A particle in a wavy disc with the harmonics 1 and 2

A hard wall follows (ρ cos t, ρ sin t), with ρ = 1 + 0.15 cos t + 0.1 cos 2t. Bound the lowest eigenvalue λ of the continuum −∇² inside.

Bounds, including those on the sums u and v, are rounded outwards (lower ones down, upper ones up). Percentages come from the printed bounds.

The area is 1.01625π, so Faber–Krahn gives λ ≥ 5.690. In polar coordinates, these two sums solve −∇²ψ = k²ψ exactly, for k = 2.39 and 2.42:

u = J₀(2.39r) + 0.35 J₁(2.39r) cos θ + 0.32 J₂(2.39r) cos 2θ − 0.03 J₃(2.39r) cos 3θ − 0.07 J₄(2.39r) cos 4θ
v = J₀(2.42r) + 0.36 J₁(2.42r) cos θ + 0.32 J₂(2.42r) cos 2θ − 0.03 J₃(2.42r) cos 3θ − 0.06 J₄(2.42r) cos 4θ

Along the part of the wall that symmetry doesn't repeat, with each term rounded to four decimals and left out if that gives zero:

t | r | u on the wall | v on the wall
0° | 1.250 | −0.2558 + 0.1203 + 0.1555 − 0.0092 − 0.0091 = 0.0017 | −0.2684 + 0.1187 + 0.1556 − 0.0094 − 0.0081 = −0.0116
15° | 1.231 | −0.2402 + 0.1217 + 0.1344 − 0.0063 − 0.0044 = 0.0052 | −0.2533 + 0.1205 + 0.1346 − 0.0065 − 0.0039 = −0.0086
30° | 1.180 | −0.1932 + 0.1222 + 0.0766 + 0.0038 = 0.0094 | −0.2072 + 0.1219 + 0.0770 + 0.0034 = −0.0049
45° | 1.106 | −0.1170 + 0.1135 + 0.0052 + 0.0062 = 0.0079 | −0.1321 + 0.1142 + 0.0053 + 0.0055 = −0.0071
60° | 1.025 | −0.0231 + 0.0891 − 0.0702 + 0.0062 + 0.0024 = 0.0044 | −0.0386 + 0.0903 − 0.0709 + 0.0064 + 0.0022 = −0.0106
75° | 0.952 | 0.0687 + 0.0493 − 0.1135 + 0.0037 − 0.0019 = 0.0063 | 0.0532 + 0.0502 − 0.1149 + 0.0038 − 0.0017 = −0.0094
90° | 0.900 | 0.1378 − 0.1233 − 0.0031 = 0.0114 | 0.1226 − 0.1250 − 0.0028 = −0.0052
105° | 0.875 | 0.1722 − 0.0516 − 0.1032 − 0.0030 − 0.0014 = 0.0130 | 0.1573 − 0.0528 − 0.1048 − 0.0031 − 0.0012 = −0.0046
120° | 0.875 | 0.1716 − 0.0996 − 0.0596 − 0.0043 + 0.0014 = 0.0095 | 0.1567 − 0.1020 − 0.0605 − 0.0044 + 0.0012 = −0.0090
135° | 0.894 | 0.1459 − 0.1396 − 0.0032 + 0.0030 = 0.0061 | 0.1308 − 0.1428 − 0.0033 + 0.0027 = −0.0126
150° | 0.920 | 0.1109 − 0.1686 + 0.0632 + 0.0017 = 0.0072 | 0.0956 − 0.1721 + 0.0640 + 0.0015 = −0.0110
165° | 0.942 | 0.0824 − 0.1854 + 0.1122 + 0.0036 − 0.0018 = 0.0110 | 0.0669 − 0.1890 + 0.1136 + 0.0037 − 0.0016 = −0.0064
180° | 0.950 | 0.0715 − 0.1908 + 0.1307 + 0.0052 − 0.0037 = 0.0129 | 0.0561 − 0.1944 + 0.1324 + 0.0054 − 0.0033 = −0.0038

A fine grid with a bound on the second derivative proves u ≥ 0.0016 and v ≤ −0.0038 on the whole wall. As v(0) = 1, a nodal domain of v lies inside, so λ ≤ 2.42² = 5.8564. If u were negative somewhere inside, that nodal domain would have the level 2.39², and so by Faber–Krahn an area of at least 1.012π. For r ≤ 0.1, |Jₘ(x)| ≤ (x/2)ᵐ/m! gives u ≥ J₀(0.239) − 0.045 > 0. The remaining area 1.00625π is too small. So u is positive, and by Barta λ ≥ 2.39² = 5.7121. Linear programs for the coefficients, which must leave a margin for the gaps in the grid, give:

highest order | lower | upper | gap/upper | time
0 | 3.70 | 7.61 | 51% | 0.3 s
1 | 4.69 | 7.14 | 34% | 0.4 s
2 | 5.70 | 5.88 | 3.1% | 0.4 s
4 | 5.751 | 5.817 | 1.1% | 0.5 s
7 | 5.7812 | 5.7865 | 0.092% | 0.8 s
11 | 5.78350 | 5.78427 | 0.013% | 0.9 s

The best lower bound, 5.78350, beats Faber–Krahn by 1.6%.